Relaxation rate of a facilitated spin chain with a softened constraint

In equilibrium the sites of an infinite chain independently hold 0 or 1, with probabilities 1/9 and 8/9. Site i is redrawn at rate 1 if all of {i + 1, i + 2} are 1, and at rate 1/100 otherwise. Bound the generator's gap Δ.

All bounds are rounded outwards (lower ones down, upper ones up). The percentage width comes from the printed bounds, as does the percentage after “at least”, which is rounded down.

Minus the generator is H = Σhᵢ, where hᵢ = g(1 − average over site i), and the rate g depends on the context, which is written with a dot for that site. Comparison with independent sites gives Δ ≥ 1/100.

On 2 free sites (in parentheses) between fixed ones, the nonzero blocks of H are
(00,01,10,11)00 (and 1 more with this spectrum): [[16,−8,−8,0], [−1,9,0,−8], [−1,0,9,−8], [0,−1,−1,2]]/900, eigenvalues 0, 1/100 (×2), 1/50
(00,01,10,11)10: [[16,−8,−8,0], [−1,801,0,−800], [−1,0,9,−8], [0,−100,−1,101]]/900, characteristic polynomial x(100x − 1)(10000x² − 10200x + 189), eigenvalues 0, 1/100, (51 − 6√67)/100, (51 + 6√67)/100
(00,01,10,11)11: [[808,−800,−8,0], [−100,900,0,−800], [−1,0,801,−800], [0,−100,−100,200]]/900, characteristic polynomial x(x − 1)(100x² − 201x + 90), eigenvalues 0, 0.673, 1, 1.34

On 3 free sites, the slowest blocks of H are
(000,001,010,011,100,101,110,111)00 (and 1 more with this spectrum): [[24,−8,−8,0,−8,0,0,0], [−1,17,0,−8,0,−8,0,0], [−1,0,17,−8,0,0,−8,0], [0,−1,−1,802,0,0,0,−800], [−1,0,0,0,17,−8,−8,0], [0,−1,0,0,−1,10,0,−8], [0,0,−1,0,−1,0,10,−8], [0,0,0,−100,0,−1,−1,102]]/900, eigenvalues 0, 1/100 (×2), 0.0180, 1/50 (×2), 0.0298, …
(000,001,010,011,100,101,110,111)10: [[24,−8,−8,0,−8,0,0,0], [−1,809,0,−800,0,−8,0,0], [−1,0,17,−8,0,0,−8,0], [0,−100,−1,901,0,0,0,−800], [−1,0,0,0,17,−8,−8,0], [0,−1,0,0,−1,802,0,−800], [0,0,−1,0,−1,0,10,−8], [0,0,0,−100,0,−100,−1,201]]/900, eigenvalues 0, 1/100, 0.0189, (51 − 6√67)/100, 0.0289, …

A short certificate, checked exactly, is M = 0.36{h₁,h₂} + 0.64{h₂,h₃} + {h₁,h₃} + ΣᵢΣ_P aᵢ(P) g(P) Pᵢ ≥ 0, where h = Σg(P) P, with one projector P for each context:
context | g | a₁, a₂, a₃ | g − Σa
·00 | 1/100 | −0.01, −0.007, 0.005 | 0.022
·01 | 1/100 | −0.005, −0.01, 0.003 | 0.022
·10 | 1/100 | −0.016, 0.003, 0.001 | 0.022
·11 | 1 | 0.55, 0.2, 0.228 | 0.022
The anticommutators have total weight 1 at each distance up to 2, as in H², and farther terms commute and have products ≥ 0. So the translates of M add up to at most H² − 0.022H, and Δ ≥ 0.022.

Upper bounds. A test function Σₓe^(ikx)uₓ gives Δ ≤ f/S, its Dirichlet form over its variance, per site. Below, [w] is 1 where the string w occurs and 0 elsewhere. For u = [000] at k = 0, f sums probability × rate × |change|² over one direction of each move that contributes: 00(1→0)00 8/59049 × 1/900 × 9; 00(1→0)01 64/59049 × 1/900 × 4; 00(1→0)10 64/59049 × 1/900 × 1; 00(1→0)11 512/59049 × 1/9 × 1; 10(1→0)00 64/59049 × 1/900 × 4; 10(1→0)01 512/59049 × 1/900 × 1; 1(1→0)00 64/6561 × 1/900 × 1. S is the Fourier sum of the covariances at all distances, and both come from unrounded values. The best few distinct bounds from each length of string, with k the best multiple of π/2 or π/3 for each u:
u | mean | covariance at distance 0, 1, … | k | S | f | Δ ≤
[0] | 1/9 | 8/81 | 0 | 8/81 | 1426/18225 | 713/900
[00] | 1/81 | 80/6561, 8/6561 | 0 | 32/2187 | 1448/164025 | 181/300
[10] | 8/81 | 584/6561, −64/6561 | π | 712/6561 | 0.06986 | 0.644
[000] | 1/729 | 0.00137, 80/531441, 8/531441 | 0 | 0.00170 | 0.000996 | 0.586
[010] | 8/729 | 0.0109, −64/531441, 0.000963 | π | 0.01302 | 0.007857 | 0.604
[0000] | 1/6561 | 0.000152, 0.0000169, 1.86×10⁻⁶, 1.86×10⁻⁷ | 0 | 0.0001903 | 0.0001124 | 0.591
[00000] | 1/59049 | 0.0000169, 1.88×10⁻⁶, 2.09×10⁻⁷, 2.29×10⁻⁸, … | 0 | 0.00002117 | 0.00001267 | 0.599
[101010] | 0.000963 | 0.000962, −9.28×10⁻⁷, 0.0000942, −9.28×10⁻⁷, … | π | 0.0011734 | 0.00070279 | 0.599
Optimizing u on 2, 3, 7, 9 sites (2, 4, 64, 256 parameters, 0.5 s) gives Δ ≤ 0.565, 0.471, 0.349, 0.332.

Lower bounds. Let εₘ be the least nonzero level of m consecutive terms with the worst fixed boundary. Terms more than 2 apart commute, so their products are ≥ 0, and ‖h‖ ≤ 1. Squaring the block and adding its translates, as Knabe did, then gives Δ ≥ (mεₘ − 2²)/(m − 2), which no length below makes positive. More flexibly, a semidefinite program makes Σᵢⱼhᵢhⱼ/(m − |i − j|) − γΣhᵢ/m + Y⊗1 − 1⊗Y ≥ 0 on the block, where Y acts on the excited states of m − 1 terms, within each class of strings that they connect. Over all translates Y cancels and only distant products are missing, so H² ≥ γH and Δ ≥ γ.
m | largest matrix | εₘ ≥ | that boundary | unknowns in Y | γ | seconds
3 | 8 | 1/100 | …00 | 24 | 0.0244 | 0.03
4 | 16 | 1/100 | …00 | 112 | 0.0265 | 0.05
5 | 32 | 1/100 | …00 | 480 | 0.0417 | 0.2
6 | 64 | 1/100 | …00 | 1984 | 0.0442 | 4
7 | 128 | 0.0099999 | …00 | 8064 | 0.0590 | 101
8 | 256 | 0.0099999 | …00 | – | not run | 0.1

What mattered at m = 6. Each version of that inequality is limited by a worst block state (uncertified), whose products at distance 0, 1, … add up to about the best γ, in units of its energy. With Y = 0 it has ≈0, ≈0, ≈0, ≈0, 40, 60% of its energy on successive terms (averaged over degenerate states), whereas Y forces equal shares.
version | % of its energy in the leading contexts | products by distance | γ
Y = 0 | ·10: 56, ·00: 24, ·01: 20 | 0.0100, ≈0, ≈0, ≈0, ≈0, ≈0 | 0.00999
no products beyond distance 2 | ·10: 58, ·01: 26, ·00: 16, the rest: <1 | 0.0130, 0.0033, 0.0087 | 0.0250
full | ·10: 88, ·00: 11, the rest: 1 | 0.0119, −0.0004, 0.0150, 0.0001, 0.0176, 0.0001 | 0.0442

So 0.0590 ≤ Δ ≤ 0.332, a width of 82% of the upper bound. The level ε₈ ≤ 0.0100001, with ≈0, ≈0, ≈0, ≈0, ≈0, ≈0, 40, 60% of its energy on successive terms (averaged over its degenerate states), lies at least 83% below Δ: the ends put it inside the bulk gap.